Anisotropic two-photon Rabi model with a Kerr term: bounds on ⟨a†a⟩

A doublet (σz = ±1, σ₊ = σ₋† = |↑⟩⟨↓|) couples to an untruncated oscillator a. In units of a's quantum,
H = a†a + σz + 0.05a†²a² + 0.6(a²σ₊ + a†²σ₋) + 0.2(a†²σ₊ + a²σ₋).
Enclose ⟨a†a⟩ in the lowest of the states that H connects to |0,↓⟩ (no quanta).

Bounds are rounded outwards (lower ones down, upper ones up), and pivots are rounded down. Widths come from the printed numbers.

a²σ₊ annihilates |0,↓⟩, and a†²σ₊ and a†²σ₋ alternately generate |0,↓⟩, |2,↑⟩, |4,↓⟩, |6,↑⟩, |8,↓⟩, …. In this chain d(n) = ⟨n|H|n⟩ and β(n) = ⟨n−1|H|n⟩², counting sites from 0.
|4j,↓⟩: d(2j) = 4j − 1 + 0.05(4j)(4j−1) = 0.8j² + 3.8j − 1, β(2j) = 0.36(4j)(4j−1).
|4j+2,↑⟩: d(2j+1) = (4j+2) + 1 + 0.05(4j+2)(4j+1) = 0.8j² + 4.6j + 3.1, β(2j+1) = 0.04(4j+2)(4j+1).
Thus d = −1, 3.1, 3.6, 8.5, 9.8, 15.5, 17.6, 24.1, … and β = 0, 0.08, 4.32, 1.2, 20.16, 3.6, 47.52, 7.28, ….

The lowest state is a trial state for H + εa†a, whose lowest level therefore obeys E(ε) ≤ E(0) + ε⟨a†a⟩. So E(0) is needed from above, and E(±ε) from below. The state ψ = (200, −18, 8, −1) has Σψ² = 40389 and Σdψ² = −40000 + 1004.4 + 230.4 + 8.5 = −38756.7, and the links subtract 2(3600√0.08 + 144√4.32 + 8√1.2) ≥ 2652.5, so ⟨H⟩ ≤ (−38756.7 − 2652.5)/40389 ≤ −1.0252. Its own value of a†a, (648 + 256 + 6)/40389 ≈ 0.0225, is no bound.

For ε = 0.05, d(2j) = 0.8j² + 4j − 1 and d(2j+1) = 0.8j² + 4.8j + 3.2. For any weight q > 0, a link can lower the energy by at most qψ(n)² + (β/q)ψ(n−1)², by a completed square. So H ≥ diag R, with R(n) = d(n) − q(n) − β(n+1)/q(n+1) and q(0) = 0. The weights q(2j) = 4j and q(2j+1) = 4j+2 give
R(2j) = 0.8j² + 4j − 1 − 4j − 0.04(4j+1) = 0.8j² − 0.16j − 1.04,
R(2j+1) = 0.8j² + 4.8j + 3.2 − (4j+2) − 0.36(4j+3) = 0.8j² − 0.64j + 0.12.
Beyond site 3, R(n) ≥ R(4) = 1.84 ≥ x = −1.0244, so there the pivots of H − x, eliminated inwards by p(n) = d(n) − x − β(n+1)/p(n+1), are at least q(n). From q(4) = 8, rounding down:
p(3): 9.8244 − 20.16/8 → 7.3044
p(2): 4.8244 − 1.2/7.3044 → 4.6601
p(1): 4.2244 − 4.32/4.6601 → 3.2973
p(0): 0.0244 − 0.08/3.2973 → 0.0001
All are positive, so E(0.05) ≥ −1.0244.

For ε = −0.05, d(2j) = 0.8j² + 3.6j − 1 and d(2j+1) = 0.8j² + 4.4j + 3. The same q gives R(2j) = 0.8j² − 0.56j − 1.04 and R(2j+1) = 0.8j² − 1.04j − 0.08. Beyond site 3, R(n) ≥ R(4) = 1.04 ≥ x = −1.0267, and from q(4) = 8:
p(3): 9.2267 − 20.16/8 → 6.7067
p(2): 4.4267 − 1.2/6.7067 → 4.2477
p(1): 4.0267 − 4.32/4.2477 → 3.0096
p(0): 0.0267 − 0.08/3.0096 → 0.0001
So E(−0.05) ≥ −1.0267.

Hence ⟨a†a⟩ ≥ (−1.0244 + 1.0252)/0.05 = 0.016 and ⟨a†a⟩ ≤ (−1.0252 + 1.0267)/0.05 = 0.03. With more digits in the energies, and ⟨a†a⟩ ≈ 0.0230 as the scale:
last site kept | ε | lower | upper | width/⟨a†a⟩
1 | ±0.1 | −0.06 | 0.09 | 6.5
1 | ±0.01 | −0.67 | 0.71 | 60
1 | ±0.001 | −6.9 | 6.9 | 600
3 | ±0.1 | 0.0198 | 0.0271 | 0.32
3 | ±0.01 | 0.015 | 0.032 | 0.74
3 | ±0.001 | −0.06 | 0.11 | 7.4
8 | ±0.1 | 0.0205 | 0.0263 | 0.25
8 | ±0.01 | 0.02275 | 0.02331 | 0.024
8 | ±0.001 | 0.022997 | 0.023053 | 0.0024

The curvature −E″(0) ≈ 0.055 adds about 0.055|ε| to the width at small ε, while errors in the energies are divided by |ε|. From the row with last site 8 and ε = ±0.001, 0.022997 ≤ ⟨a†a⟩ ≤ 0.023053.